15 pairs in 30 random-matrix levels, with constant pairing

A grain has 30 twofold levels at ε₁, …, ε₃₀ = 0, 0.9, 1.9, 3, 4.5, 5.1, 6.3, 7.7, 8.1, 8.5, 9.9, 10.9, 12.3, 13.1, 13.6, 14.2, 16.3, 18.2, 18.9, 20.3, 20.7, 21.4, 21.8, 23, 23.7, 25.4, 26, 27, 27.5, 29. With b_i† creating a pair in level i and n_i = b_i†b_i = 0 or 1, H = Σ 2ε_i n_i − Σ G_ij b_i†b_j, where G_ij = 0.3 for all i and j. Bound the lowest energy E of 30 electrons that are all paired (1.6×10⁸ states).

Bounds are rounded outwards (lower ones down, upper ones up). Gaps come from the printed numbers.

The best single filling of 15 levels gives E ≤ 211.6 − 4.5 = 207.1. Second-order perturbation theory lowers that by 0.3²/1.2 + 0.3²/2.2 + 0.3²/3.8 + 0.3²/5.4 + … (225 terms) ≈ 0.936, to 206.164, which the bounds below show to be over E. ⟨H⟩ is linear in the positive matrix P_ij = ⟨b_i†b_j⟩ of trace 15, and a single pair's energies are ≥ −0.65, 1.36, 3.40, 5.62, …, so E ≥ 15·(−0.65) = −9.75. Yang's cap of 15·16/30 = 8 on P's eigenvalues gives E ≥ 8·(−0.65) + 7·1.36 ≥ 4.32.

Projected BCS gives E ≤ 205.353, a gain of 1.747 on the single filling, and gaps are shares of that. Minimizing ⟨H⟩ under more and more conditions that every state obeys (⪰ 0 marks a Gram matrix) gives lower bounds:
(1) P ⪰ 0, ⟨n_i⟩ ≤ 1 and Σ⟨n_i⟩ = 15 (465 moments, 0.3 s): E ≥ 125.552, gap 4568%. This optimum has |P(1,2)| = 1.00, above √((1 − ⟨n₁⟩)(1 − ⟨n₂⟩)) = √((1 − 1.00)(1 − 1.00)), which (2) forbids.
(2) Holes, ⟨b_i b_j†⟩ ⪰ 0 (465 moments, 0.4 s): E ≥ 204.854, gap 29%.
(3) Positive density matrices for all 435 sets of two levels (900 moments, 2 s): E ≥ 204.854, no gain to these digits.
(4) ⟨n_i n_j⟩ ⪰ 0 and Σ_j ⟨n_i n_j⟩ = 15⟨n_i⟩ (900 moments, 2 s): E ≥ 204.994, gap 21%.
(5) The 60 matrices ⟨m b_i†b_j + (1 − m) b_j b_i†⟩ ⪰ 0, with m = n_k or 1 − n_k and i, j ≠ k (900 moments, 6 s): E ≥ 204.994, no gain to these digits.
At (5), dropping (2) gives 204.938, (3) gives 204.854 and (4) gives 204.904.

Some of the moments at some of these optima (uncertified), beside the trial states':
optimum | (1) | (2) | (4) | projected BCS
⟨n₁⟩ | 1.00 | 1.00 | 1.00 | 1.00
⟨n₁₂⟩ | 1.00 | 0.96 | 0.97 | 0.97
⟨n₁₃⟩ | 0.92 | 0.91 | 0.94 | 0.94
⟨n₁₄⟩ | 0.56 | 0.83 | 0.88 | 0.90
⟨n₁₅⟩ | 0.43 | 0.71 | 0.77 | 0.84
⟨n₁₆⟩ | 0.33 | 0.39 | 0.35 | 0.27
⟨n₁₇⟩ | 0.16 | 0.12 | 0.06 | 0.05
⟨n₁₈⟩ | 0.10 | 0.04 | 0.03 | 0.02
⟨n₁₉⟩ | 0.08 | 0.03 | 0.02 | 0.02
⟨n₃₀⟩ | 0.02 | 0.003 | 0.003 | 0.002
P(15,1) | 0.66 | 0.03 | 0.02 | 0.02
P(15,14) | 0.49 | 0.22 | 0.15 | 0.12
P(15,16) | 0.38 | 0.40 | 0.37 | 0.27
P(15,17) | 0.26 | 0.23 | 0.14 | 0.13
P(15,30) | 0.09 | 0.03 | 0.03 | 0.03
P's top eigenvalue | 15.00 | 1.92 | 1.67 | 1.57

So E is 204.994 to 205.353, with the lower bound from step (4), whose own certificate isn't printed. Other sectors are bounded by separate runs of step (5) and of the trial states. With levels 15 and 16 blocked by single electrons (energy 13.6 + 14.2) and 14 pairs in the rest, the total is 207.031 to 207.079. Breaking that pair changes the energy by 1.678 to 2.085, against 0.6 without interaction. With levels 14 and 16 blocked by single electrons (energy 13.1 + 14.2) and 14 pairs in the rest, the total is 207.508 to 207.563. Breaking that pair changes the energy by 2.155 to 2.569, against 1.1 without interaction.